Counting the bound states of the well e^(−r) + 4e^(−2r)

In the continuum in three dimensions, H = −∇² + V(r) (ħ = 1, mass ½), with V(r) = −50(e^(−r) + 4e^(−2r)). For E = 0, −20 and −60, limit the number N(ℓ) of levels below E with angular momentum ℓ, and the total Σ(2ℓ + 1)N(ℓ).

Limits and their constants are rounded outwards to the digits shown (lower ones down, upper ones up), before being turned into whole counts. The tables' limits and the percentages come from the printed numbers.

In t = ln r, N(ℓ) counts the levels of −d²/dt² − q below −λ², where λ = ℓ + ½ and q = r²(E − V). At E = 0, q = 50r²(1 + 4e^(−r))e^(−r), which peaks at r ≈ 1.3. As q ≤ 48.15 ≤ 7.5², only ℓ ≤ 6 can count (Hardy). Each nodal interval needs its own share of ∫q₊^p dt, where q₊ = max(q, 0) (Bargmann for p = 1, otherwise Glaser–Martin–Grosse–Thirring):
∫q₊ dt = 100, times 1/2, gives N ≤ 50.00/λ
∫q₊² dt = 90625/27 ≈ 3356.5, times 3/16, gives N ≤ 629.4/λ³
∫q₊⁴ dt ≈ 5450800, times 945/8192, gives N ≤ 628800/λ⁷
∫√q₊ dt ≈ 20.915, times 2/π, gives N ≤ 13.32, as V is monotonic (Calogero–Cohn)
Solvable wells in t, with y ∝ r^b, give both limits. Pöschl and Teller's c + Ay/(1 + y)² has ⌈(√(A + b²/4) − 2√(λ² − c))/b − ½⌉ levels. A negative count means none. Interval arithmetic proves:
(a) Aimed at ℓ = 4, y = (r/1.3)^(3/2) allows q ≥ −20.98 + 276y/(1 + y)², so N ≥ ⌈10.586 − 4√(λ² + 20.98)/3⌉.
(b) Aimed at ℓ = 0, y = (r/1.1)^(3/2) allows q ≥ −8.65 + 192y/(1 + y)², so N ≥ ⌈8.751 − 4√(λ² + 8.65)/3⌉.
(c) Aimed at ℓ = 4, y = (r/1.3)² allows q ≤ 7.25 + 168y/(1 + y)², so N ≤ ⌈6.000 − √(λ² − 7.25)⌉ for λ² > 7.25.
(d) Aimed at ℓ = 0, y = (r/1.1)² allows q ≤ 0.13 + 256y/(1 + y)², so N ≤ ⌈7.516 − √(λ² − 0.13)⌉.
The table has the three integral limits that depend on λ, which are to be rounded down, and the lettered ones, which are to be rounded up. Then come the range that all the limits prove, Calogero and Cohn's included, and the true N from a validated node count.
ℓ | p=1 | p=2 | p=4 | (a) | (b) | (c) | (d) | proved | N
0 | 100 | 5040 | 80500000 | 4.44 | 4.77 | none | 7.17 | 5–8 | 6
1 | 33.4 | 187 | 36900 | 4.15 | 4.34 | none | 6.06 | 5–7 | 6
2 | 20.0 | 40.3 | 1040 | 3.62 | 3.60 | none | 5.05 | 4–6 | 5
3 | 14.3 | 14.7 | 97.8 | 2.89 | 2.65 | 3.77 | 4.04 | 3–4 | 4
4 | 11.2 | 6.91 | 16.9 | 2.02 | 1.58 | 2.40 | 3.04 | 3 | 3
5 | 9.10 | 3.79 | 4.14 | 1.04 | 0.43 | 1.21 | 2.03 | 2 | 2
6 | 7.70 | 2.30 | 1.29 | −0.02 | −0.77 | 0.09 | 1.03 | 0–1 | 1
The total, 139, is bracketed by 5 + 15 + 20 + 21 + 27 + 22 = 110 and 8 + 21 + 30 + 28 + 27 + 22 + 13 = 149. For ℓ ≤ 6, Bargmann alone allows 686, and all the integrals 308. Numerically, as λ rises from ½, N drops at λ ≈ 1.6045, 2.7023, 3.7176, 4.6793, 5.6049 and 6.5063. These have Σλ ≈ 24.8149 and Σλ³ ≈ 629.202, which are 50% and 99.97% of their Lieb–Thirring limits, 50.00 and 629.4.

At E = −20, q = 10r²(−2 + 5e^(−r) + 20e^(−2r)), which peaks at r ≈ 0.82 and vanishes at 1.54. As q ≤ 27.45 ≤ 5.5², only ℓ ≤ 4 can count. The integrals are about 39.682, 761.13, 404440 and 11.110, so N ≤ 19.85/λ, 142.8/λ³, 46660/λ⁷ and 7.08.
Morse's c + A(2y − y²) has ⌈(√A − √(λ² − c))/|b| − ½⌉ levels.
(a) Aimed at ℓ = 3, y = r/0.82 allows q ≥ −12.99 + 40(2y − y²), so N ≥ ⌈5.824 − √(λ² + 12.99)⌉.
(b) Aimed at ℓ = 0, y = (r/0.87)^(5/4) allows q ≥ −1.82 + 27(2y − y²), so N ≥ ⌈3.656 − 4√(λ² + 1.82)/5⌉.
(c) Aimed at ℓ = 3, y = (r/0.74)³ allows q ≤ 5.83 + 96y/(1 + y)², so N ≤ ⌈2.805 − 2√(λ² − 5.83)/3⌉ for λ² > 5.83.
(d) Aimed at ℓ = 0, y = (r/0.76)² allows q ≤ 0.05 + 112y/(1 + y)², so N ≤ ⌈4.816 − √(λ² − 0.05)⌉.
ℓ | p=1 | p=2 | p=4 | (a) | (b) | (c) | (d) | proved | N
0 | 39.7 | 1150 | 5980000 | 2.18 | 2.50 | none | 4.37 | 3–5 | 3
1 | 13.3 | 42.4 | 2740 | 1.92 | 2.04 | none | 3.34 | 3–4 | 3
2 | 7.94 | 9.14 | 76.5 | 1.43 | 1.38 | 2.38 | 2.33 | 2–3 | 2
3 | 5.68 | 3.34 | 7.26 | 0.80 | 0.65 | 1.12 | 1.33 | 1–2 | 1
4 | 4.42 | 1.57 | 1.25 | 0.05 | −0.11 | 0.28 | 0.33 | 1 | 1
The total, 38, is bracketed by 3 + 9 + 10 + 7 + 9 = 38 and 5 + 12 + 15 + 14 + 9 = 55.

At E = −60, q = 10r²(−6 + 5e^(−r) + 20e^(−2r)), which peaks at r ≈ 0.50 and vanishes at 0.828. As q ≤ 10.98 ≤ 3.5², only ℓ ≤ 2 can count. The integrals are about 14.1461, 106.82666, 8990.4 and 6.4010, so N ≤ 7.074/λ, 20.03/λ³, 1038/λ⁷ and 4.08.
(a) Aimed at ℓ = 2, y = (r/0.5)^(5/4) allows q ≥ −4.06 + 15(2y − y²), so N ≥ ⌈2.598 − 4√(λ² + 4.06)/5⌉.
(b) Aimed at ℓ = 0, y = (r/0.5)^(3/2) allows q ≥ −0.4 + 11(2y − y²), so N ≥ ⌈1.711 − 2√(λ² + 0.4)/3⌉.
(c) Aimed at ℓ = 2, y = (r/0.47)³ allows q ≤ 2.24 + 36y/(1 + y)², so N ≤ ⌈1.562 − 2√(λ² − 2.24)/3⌉ for λ² > 2.24.
(d) Aimed at ℓ = 0, y = (r/0.39)^(5/2) allows q ≤ 0.13 + 52y/(1 + y)², so N ≤ ⌈2.428 − 4√(λ² − 0.13)/5⌉.
ℓ | p=1 | p=2 | p=4 | (a) | (b) | (c) | (d) | proved | N
0 | 14.2 | 161 | 133000 | 0.93 | 1.17 | none | 2.16 | 2–3 | 2
1 | 4.72 | 5.94 | 60.8 | 0.58 | 0.62 | 1.50 | 1.27 | 1–2 | 1
2 | 2.83 | 1.29 | 1.71 | 0.02 | −0.01 | 0.23 | 0.45 | 1 | 1
The total, 10, is bracketed by 2 + 3 + 5 = 10 and 3 + 6 + 5 = 14.